Barta bounds for the 5fσ level of BH⁵⁺ at R = 5

An electron in ℝ³ has H = −½Δ − 5/r_A − 1/r_B in atomic units, with A and B fixed 5 apart. With ξ = (r_A+r_B)/5 and η = (r_B−r_A)/5, 5fσ is f(ξ)g(η), where f has one node and g has 3 nodes. We enclose its energy E without any integral.

Bounds are rounded outwards (lower ones down, upper ones up). Gaps come from the printed bounds.

For E = −(2/25)p², 2r_Ar_B(H−E) acts on fg as the sum of
X = −(ξ²−1)∂² − 2ξ∂ + p²(ξ²−1) − 30ξ and Y = −(1−η²)∂² + 2η∂ + p²(1−η²) − 20η.
X's second eigenvalue α and Y's fourth β grow with p and cancel at 5fσ, so α + β ≥ 0 at some p proves E ≥ −(2/25)p². Barta's inequality, applied between the nodes, keeps them within the ranges of Xf/f and Yg/g for trial functions with the right numbers of nodes. These ratios have poles unless Xf and Yg vanish at the nodes.

From below, take p = 3.15, t = (ξ−1)/(ξ+1) in [0,1), and f = (ξ+1)^(3.762) e^(−3.15ξ)h(t). Then Xf/f has the term (6.3×4.762 − 30)ξ ≥ 0.0006, and the rest is −27.4626 − 14.1526t − [t(1−t)²h″ + (1 − 7.076t − 6.524t²)h′]/h. Put h = (t−0.141)exp(∫v dt) with v ≈ 0.6124, which makes Xf vanish at 0.141. That makes the rest
−20.9828 − 1.3939t + 3.5202t² − 0.3750t³,
whose turning and end values are −20.9828 at t = 0, −21.1238 at 0.20 and −19.2314 at 1. Adding the ξ term's 0.0006, α ≥ −21.124.
Put g = (η+0.0632)(η−0.6136)(η−0.9302)exp(∫v dη) with v = ℓ + (η+0.0632)(η−0.6136)(η−0.9302)(0.0973), where ℓ ≈ 2.4485 + 0.4318η − 0.1285η² has the least degree that makes Yg vanish at −0.0632, 0.6136 and 0.9302. Then Yg/g = 9.9225 − 20η − 9.9225η² − (1−η²)(6.4904 + 1.7985η − 0.8162η² + 0.2167η³ + 0.1673η⁴ − 0.0530η⁵ + 0.0095η⁶) + 2η(2.4520 + 0.4779η − 0.2725η² + 0.0973η³) − (−17.7577 − 16.9970η − 1.7189η² + 1.3470η³ − 0.5838η⁴), the last bracket coming from differentiating the factor (η+0.0632)(η−0.6136)(η−0.9302). That is
21.1898 + 0.1025η + 0.0588η² − 0.3103η³ − 0.2051η⁴ + 0.2697η⁵ + 0.1578η⁶ − 0.0530η⁷ + 0.0095η⁸,
whose turning and end values are 21.2019 at η = −1, 21.1703 at −0.34, 21.2185 at 0.38, 21.1863 at 0.83 and 21.2198 at 1. So β ≥ 21.170, α + β ≥ 0.046, and E ≥ −(2/25)(3.15)² ≥ −0.7938. Here and below, coefficients are shown rounded, but each step and value uses the exact ones.

From above, take p = 3.1, and f = (ξ+1)^(3.838) e^(−3.1ξ)h(t). Then Xf/f has the term (6.2×4.838 − 30)ξ ≤ −0.0044, and the rest is −27.634 − 14.730t − [t(1−t)²h″ + (1 − 6.724t − 6.676t²)h′]/h. Put h = (t−0.1447)exp(∫v dt) with v ≈ 0.533, which makes Xf vanish at 0.1447. That makes the rest
−21.255 − 2.781t + 3.057t² − 0.284t³,
whose turning and end values are −21.255 at t = 0, −21.917 at 0.49 and −21.262 at 1. Adding the ξ term's −0.0044, α ≤ −21.25.
Put g = (η+0.063)(η−0.612)(η−0.93)exp(∫v dη) with v = ℓ + (η+0.063)(η−0.612)(η−0.93)(0.09), where ℓ ≈ 2.447 + 0.341η − 0.036η² has the least degree that makes Yg vanish at −0.063, 0.612 and 0.93. Then Yg/g = 9.61 − 20η − 9.61η² − (1−η²)(6.386 + 1.538η − 0.414η² + 0.311η³ + 0.098η⁴ − 0.031η⁵ + 0.008η⁶) + 2η(2.450 + 0.383η − 0.170η² + 0.09η³) − (−17.989 − 16.349η − 1.481η² + 0.751η³ − 0.54η⁴)
= 21.213 − 0.289η − 0.563η² + 0.137η³ + 0.208η⁴ + 0.342η⁵ + 0.090η⁶ − 0.031η⁷ + 0.008η⁸,
whose turning and end values are 20.796 at η = −1, 21.248 at −0.24, 20.896 at 0.73 and 21.115 at 1. So β ≤ 21.25, α + β ≤ 0, and E ≤ −(2/25)(3.1)² ≤ −0.768.

At p = 3.15, α's floor −21.124 becomes −24.64 with the node 0.141 at 0.131 and −21.84 with the node 0.141 at 0.151. At p = 3.15, β's floor 21.170 becomes 18.58 with the node −0.0632 at −0.1132, 17.32 with the node −0.0632 at −0.0132, 4.66 with the node 0.6136 at 0.5636, −9.67 with the node 0.6136 at 0.6636, −110.12 with the node 0.9302 at 0.8802, −993.30 with the node 0.9302 at 0.9802 and 20.63 without the coefficient 0.0973. Without (ξ+1)^(3.762), Xf/f would fall like −23.7ξ and give no bound.

Tuning p, the nodes and the polynomials in the two exponents, of the listed degrees in t and η, gives these bounds on E. It starts from a fit to the finite-difference results below. The slack is how far the floors lie under α and β at the true p.
degrees | lower | upper | gap/(−E) | slack under α, β | time
1, 3 | −0.796 | −0.774 | 2.8% | 0.09, 0.1 | 0.1 s
1, 4 | −0.792 | −0.776 | 2.0% | 0.09, 0.007 | 0.2 s
2, 5 | −0.7895 | −0.7883 | 0.15% | 0.02, 0.003 | 0.1 s
2, 6 | −0.7894 | −0.7883 | 0.14% | 0.02, 0.001 | 0.2 s
3, 7 | −0.788569 | −0.788505 | 0.0081% | 0.0003, 0.0002 | 0.1 s
4, 9 | −0.7885548 | −0.7885507 | 0.00052% | 6×10⁻⁵, 1×10⁻⁵ | 0.2 s
5, 11 | −0.78855224 | −0.78855191 | 4.2×10⁻⁵% | 1×10⁻⁶, <10⁻⁶ | 0.4 s

Finite differences, uncertified, give E ≈ −0.788552 and α = −β ≈ −21.16, with f vanishing at t ≈ 0.143 and g vanishing at η ≈ −0.064, 0.613 and 0.930.